Bounds on the lowest ²Σ⁺ and ⁴Σ⁺ levels of CH₂⁵⁺ (line with spacings R and 2R, R = 1 bohr)

Three electrons move in the continuum around fixed nuclei: H(1), C and H(2) lie on a line in that order, with spacings R and 2R, where R = 1. In atomic units Ĥ = h₁ + h₂ + h₃ + 1/r₁₂ + 1/r₁₃ + 1/r₂₃, with h = −∇²/2 − 1/r_H(1) − 6/r_C − 1/r_H(2). Energies omit the nuclear repulsion, 6/1 + 6/2 + 1/3 ≈ 9.333. The point group is C∞v, of whose rotations about the z axis only multiples of 45° are used to sort the states. In each of the sectors ²Σ⁺ (totally symmetric) and ⁴Σ⁺, the levels are E₀ ≤ E₁ ≤ …, with each multiplet counted once. Enclose E₀.

Bounds are rounded outwards (lower ones and ρ down, upper ones up). Percentage gaps come from the printed numbers.

The simplest bound unites the centres. With the hydrogen-like g_A = −∇²/2 − 8/r_A, h = (1/8)g_H(1) + (3/4)g_C + (1/8)g_H(2), so dropping the repulsion and filling each g's shells gives at least −72 for doublets (1s² 2s) and −48 for quartets (1s 2s 2p). The states of h below −1.62 are counted by the eigenvalues above 1 of its Birman–Schwinger kernel. Expanding that in 1950 Sturmians, with a bound on the rest, shows that eigenvalue number 31 is at most 0.934, so there are only 30: 10×σ + 6×π + 3×δ + φ. Gaussian orbitals |i⟩ approximate those, and 6×σ + 3×π + δ more allow for correlation. Bounds on their residuals prove h ≥ Σ eᵢ|i⟩⟨i| − 1.62(1 − P), where P projects on all 44. These are the main ones used below, with their radius about the centre of charge, their mean inverse distance from each kind of centre (which shows where they sit) and their e:

orbital | √⟨r²⟩ | ⟨1/r_H(1)⟩ | ⟨1/r_C⟩ | ⟨1/r_H(2)⟩ | e
1σ | 0.316 | 1.00 | 6.00 | 0.50 | −19.503
2σ | 1.01 | 1.70 | 1.51 | 0.40 | −6.442
1π | 0.890 | 0.88 | 1.54 | 0.48 | −5.839
3σ | 0.976 | 0.65 | 1.51 | 0.64 | −5.777
4σ | 1.7 | 0.68 | 0.74 | 1.08 | −3.599
5σ | 1.8 | 0.95 | 0.86 | 0.57 | −3.286
1δ | 1.7 | 0.61 | 0.74 | 0.42 | −2.995
6σ | 2.1 | 0.65 | 0.74 | 0.39 | −2.961
1φ | 2.6 | 0.41 | 0.45 | 0.34 | −1.828

Without repulsion a configuration has its bare energy, the sum of its e. Bazley's projection restores part of the repulsion: by Cauchy–Schwarz, 1/r₁₂ is at least the operator that is (Q r₁₂ Q)⁻¹ on a set Q of orbital pairs and 0 elsewhere. One use of it is to split Ĥ into pairs, as half the sum of hᵢ + hⱼ + 2/rᵢⱼ. Each term is then above −23.606 (³Σ⁺) as a triplet and −32.491 (¹Σ⁺) as a singlet. That gives (3/4)(−23.606 − 32.491) ≥ −42.073 for doublets, which have on average 3/2 pairs of each kind, and (3/2)(−23.606) ≥ −35.409 for quartets, whose three pairs are all triplets. With the three projected repulsions kept together, a state with an electron outside P is only known to lie above the other two electrons' bound plus that electron's −1.62. That is a ceiling on the bounds, at −35.648 − 1.62 = −37.268 for doublets and −24.719 − 1.62 = −26.339 for quartets. With all pairs in Q, the sectors with the lowest bounds are:

sector | lowest configuration | bare | configurations | E₀ ≥
²Σ⁺ | (1σ)² 2σ | −19.503 − 19.503 − 6.442 = −45.448 | 3328 | −39.694
²Π | (1σ)² 1π | −19.503 − 19.503 − 5.839 = −44.845 | 4741 | −38.970
²Δ | (1σ)² 1δ | −19.503 − 19.503 − 2.995 = −42.001 | 3508 | −37.357
²Φ | (1σ)² 1φ | −19.503 − 19.503 − 1.828 = −40.834 | 2349 | ceiling
⁴Σ⁺ | 1σ 2σ 3σ | −19.503 − 6.442 − 5.777 = −31.722 | 1412 | −28.677
⁴Π | 1σ 2σ 1π | −19.503 − 6.442 − 5.839 = −31.784 | 2245 | −28.439
⁴Σ⁻ | 1σ (1π)² | −19.503 − 5.839 − 5.839 = −31.181 | 1076 | −27.706
⁴Δ | 1σ 2σ 1δ | −19.503 − 6.442 − 2.995 = −28.940 | 1628 | −26.496
⁴Φ | 1σ 1π 1δ | −19.503 − 5.839 − 2.995 = −28.337 | 1085 | ceiling

The next bare energies in ²Σ⁺ are (1σ)² 3σ at −44.783, (1σ)² 4σ at −42.605 and (1σ)² 5σ at −42.292. The next bare energies in ⁴Σ⁺ are 1σ 2σ 4σ at −29.544, 1σ 2σ 5σ at −29.231 and 1σ 2σ 6σ at −28.906. With Q limited to pairs of the lowest orbitals (34 s in all), the ceiling and the first two levels' bounds are:

orbitals | ²Σ⁺ ceiling | E₀ ≥ | E₁ ≥ | ⁴Σ⁺ ceiling | E₀ ≥ | E₁ ≥
2 | −37.855 | −42.013 | −40.465 | −26.963 | −30.634 | −28.881
4 | −37.848 | −42.006 | −40.457 | −26.901 | −30.634 | −28.881
5 | −37.794 | −40.416 | −39.877 | −26.473 | −28.939 | −28.453
7 | −37.786 | −40.382 | −39.849 | −26.447 | −28.890 | −27.789
12 | −37.767 | −40.333 | −39.816 | −26.430 | −28.857 | −27.331
18 | −37.761 | −40.324 | −39.802 | −26.428 | −28.847 | −27.306
30 | −37.750 | −40.298 | −39.782 | −26.417 | −28.829 | −27.294
37 | −37.652 | −40.138 | −39.635 | −26.374 | −28.745 | −27.229
44 | −37.268 | −39.694 | −39.200 | −26.339 | −28.677 | −27.182

For a normalized ψ of K symmetrized correlated Gaussians, λ = ⟨Ĥ⟩ is an upper bound and r = (Ĥ − λ)ψ is the residual. If λ < ρ ≤ E₁, then (Ĥ − E₀)(Ĥ − ρ) ≥ 0, which gives Temple's E₀ ≥ λ − ‖r‖²/(ρ − λ). Even with half its kinetic energy, h is certified to stay above −40. So with T the electrons' kinetic energy and any s > 0, Ĥ + c ≥ (T + s)/2 for c = 120 + s/2. Dividing the product by Ĥ + c discounts the residual's short wavelengths, and gives the weighted bound E₀ ≥ λ − μ(ρ + c)/(ρ − λ) for a certified μ ≥ 2⟨r|(T + s)⁻¹|r⟩. Both norms are rounded up far enough to cover the rounding of λ.

²Σ⁺ has ρ = −39.2, s = 50 and c = 145:

K | λ | ‖r‖² | μ | Temple's bound | weighted bound | seconds
4 | −39.033 | 403 | 0.407 | no bound | no bound | 0.1
8 | −39.270 | 327 | 0.237 | −4710.7 | −397.479 | 0.3
16 | −39.376 | 209 | 0.0840 | −1226.9 | −89.872 | 0.8
32 | −39.418 | 108 | 0.0224 | −534.9 | −50.290 | 2.0
64 | −39.429 | 51.0 | 0.00509 | −262.2 | −41.781 | 6.0
128 | −39.431 | 29.0 | 0.00108 | −165.0 | −39.926 | 22
256 | −39.4316 | 15.9 | 0.000215 | −108.1 | −39.5299 | 86

In the last row ρ − λ = 0.2316, so the weighted bound subtracts 0.000215·105.8/0.2316 ≤ 0.0983.

⁴Σ⁺ has ρ = −27.182, s = 50 and c = 145:

K | λ | ‖r‖² | μ | Temple's bound | weighted bound | seconds
4 | −28.227 | 285 | 0.383 | −301.0 | −71.409 | 0.09
8 | −28.475 | 206 | 0.202 | −187.8 | −46.882 | 0.2
16 | −28.599 | 139 | 0.0670 | −126.7 | −34.170 | 0.7
32 | −28.639 | 75.5 | 0.0199 | −80.5 | −30.249 | 2.2
64 | −28.652 | 43.1 | 0.00677 | −58.0 | −29.195 | 6.5
128 | −28.655 | 25.1 | 0.00159 | −45.7 | −28.783 | 26
256 | −28.6561 | 16.6 | 0.000353 | −40.0 | −28.6844 | 100

In the last row ρ − λ = 1.4741, so the weighted bound subtracts 0.000353·117.818/1.4741 ≤ 0.0283.

Here are the lower bounds together. In brackets is each one's gap to the best upper bound, relative to the ionization energy (the ion's ground energy, from a separate trial function, less this level's upper bound: −35.409 + 39.431 = 4.022 for ²Σ⁺) and the mean electron repulsion (2.836 for ⁴Σ⁺).

method | ²Σ⁺ | ⁴Σ⁺
united centres | −72 (810%) | −48 (682%)
bare | −45.448 (150%) | −31.722 (108%)
pairs | −42.073 (66%) | −35.409 (238%)
Bazley, 44 orbitals | −39.694 (6.5%) | −28.677 (0.74%)
Temple | −108.1 (1707%) | −40.0 (400%)
weighted | −39.5299 (2.4%) | −28.6844 (1.0%)
E₀ ∈ | [−39.5299, −39.4316] | [−28.677, −28.6561]

⁴Σ⁺ − ²Σ⁺ is in [10.7546, 10.8738], and the first row whose bound on ⁴Σ⁺ proves that order is "bare". Adding at least 9.333 for the centres puts ²Σ⁺ above −30.197, at least 2.650 above separated ground-state C⁴⁺ + H + H⁺ (at most −(6 − 5/16)² − 1/2 ≤ −32.847, by a screened 1s² trial function). The lowest doublet is ²Σ⁺, as the same methods give ²Π ≥ −38.970, ²Δ ≥ −37.357 and at least −37.268 in every other sector. The lowest quartet is ⁴Σ⁺, as the same methods give ⁴Π ≥ −28.439, ⁴Σ⁻ ≥ −27.706, ⁴Δ ≥ −26.496 and at least −26.339 in every other sector. The last trial functions have these means, which are not bounds (Σ runs over the electrons or their pairs, and equivalent centres are averaged):

state | kinetic energy | r₁₂ | Σ1/rᵢⱼ | Σ1/r_H(1) | Σ1/r_C | Σ1/r_H(2)
²Σ⁺ | 35.417 | 0.879 | 5.592 | 3.682 | 12.566 | 1.362
⁴Σ⁺ | 24.592 | 1.33 | 2.836 | 3.310 | 8.527 | 1.610